Closed-form bounds for a C₂₄H₁₆ hydrocarbon with five hexagons in the Hubbard model

The molecule is C₂₄H₁₆, with the SMILES C=C1C=CC(=C2C=CC3=CC4=CC=CC=C4C4=CC=CC2=C34)C=C1. Its 24 carbons, numbered in that order, have one π orbital each, and the 28 bonds are 1–2–…–22, 23–24, 2–24, 5–23, 6–21, 9–22, 11–16 and 17–22. The Hamiltonian is H = −t Σ hᵢⱼ + U Σ nᵢ↑nᵢ↓, where hᵢⱼ = Σσ (c†ᵢσ cⱼσ + h.c.) hops along a bond. Here t = 1 and U = 4, so energies are in units of t.

We bracket E₀, the lowest energy of this finite lattice model with 24 π electrons, from the bond graph and its spectrum. Working figures are rounded, while bounds come from interval arithmetic.

Bounds are rounded outwards (lower ones down, upper ones up), and working figures to the nearest. Gaps and percentages come from the printed bounds, and a percentage after “at least” is rounded down.

The graph is bipartite, with the 12 atoms 1, 3, 5, 7, 9, 11, 13, 15, 17, 19, 21 and 24 on one sublattice and 12 on the other, so by Lieb's theorem the ground state has spin 0. Its adjacency matrix A has no zero eigenvalues, and the eigenvalues are ±x, where y = x² solves y¹² − 28y¹¹ + 337y¹⁰ − … + 25 = 0. So x = 2.55360, 2.25430, 2.02932, 1.76403, 1.63295, 1.29834, 1.20391, 1 (twice), 0.91461, 0.71271 and 0.14583. Dropping the repulsion gives E₀ ≥ −2Σx ≥ −33.020.

At half filling the repulsion equals 2Σ(nᵢ − 1)². Give each atom all of its repulsion and half of each hop. Its d neighbours act as one orbital with hopping √d/2, so that star's lowest energy is 1 − √(1 + d). With one of degree 1, 14 of degree 2 and nine of degree 3, E₀ ≥ −0.4143 − 14×0.7321 − 9×1.0000 = −19.6637.

Langer and Mattis's bound splits H − 24 by spin, into two copies of Tσ + Σsᵢ(nᵢσ − ½), where Tσ is one spin's hopping and sᵢ = 2nᵢ,−σ − 1 = ±1 is conserved. With s the diagonal matrix of those signs, each is at least −½tr√(A² + 1 − (As + sA)). Changing sign on one sublattice reverses only the last term, so by concavity it can be dropped:
E₀ ≥ 24 − tr√(A² + 1) ≈ 24 − 2(2.7424 + 2.4661 + 2.2623 + 2.0278 + 1.9148 + 1.6388 + 1.5651 + 2×1.4142 + 1.3552 + 1.2280 + 1.0106) = −18.0790, and the certified bound is E₀ ≥ −18.080.

For upper bounds, let the two spins fill the negative levels of −A with opposite staggered potentials ±Δ. At Δ = 1.5, with ω = √(x² + Δ²), each eigenvalue ±x contributes −x²/ω to the hopping energy and Δ/ω to the total staggered moment.

x | eigenvalues | ω | x²/ω | Δ/ω
2.55360 | 2 | 2.96157 | 2.20183 | 0.50649
2.25430 | 2 | 2.70774 | 1.87679 | 0.55397
2.02932 | 2 | 2.52352 | 1.63190 | 0.59441
1.76403 | 2 | 2.31556 | 1.34387 | 0.64779
1.63295 | 2 | 2.21732 | 1.20259 | 0.67649
1.29834 | 2 | 1.98386 | 0.84970 | 0.75610
1.20391 | 2 | 1.92338 | 0.75357 | 0.77988
1.00000 | 4 | 1.80278 | 0.55470 | 0.83205
0.91461 | 2 | 1.75685 | 0.47614 | 0.85380
0.71271 | 2 | 1.66071 | 0.30587 | 0.90323
0.14583 | 2 | 1.50707 | 0.01411 | 0.99531

The hopping energy is −23.53154, and the moment per atom is m = 0.744298. Each atom's double occupancy is (1 − mᵢ²)/4, and uneven moments only lower the total, so this spin-density wave's repulsion is at most 24(1 − m²) ≈ 10.70449, and E₀ ≤ −12.827. A self-consistent unrestricted determinant reaches −12.883, with |n↑ − n↓| = 0.89 (1), 0.78 (10), 0.77 (3, 8, 12, 18, 20, 24), 0.76 (4, 7, 13, 14, 15, 19, 23), 0.68 (5, 6, 16, 17) and 0.67 (2, 9, 11, 21, 22) on the atoms in brackets.

A product of singlets puts the six-electron ground state on the hexagons {2, 3, 4, 5, 23, 24}, {6, 7, 8, 9, 21, 22} and {11, 12, 13, 14, 15, 16} (at most −3.6687 each) and the two-electron one on 17–18 and 19–20 (2 − √8 = −0.8284 each), and leaves one electron on each of atoms 1 and 10. The other eight bonds average to zero, so E₀ ≤ −12.662.

With the unrestricted determinant, −18.080 ≤ E₀ ≤ −12.883, a gap of 40% of that state's binding energy from separate atoms. A matrix-product state of bond dimension 200 reaches −15.539, so at least 51% of that gap is on the upper side. Redoing the closed-form constructions at other U, with Δ retuned (to 0, the free determinant, for U ≤ 1), gives:

U | E₀ ≥ | ≤ spin-density wave | ≤ product of singlets | gap to the best of these
0.5 | −30.246 | −30.019 | −25.356 | 0.76%
1 | −27.837 | −27.019 | −22.926 | 3.0%
2 | −23.815 | −21.084 | −18.700 | 13%
8 | −11.748 | −6.833 | −7.088 | 66%
16 | −6.625 | −3.478 | −3.673 | 80%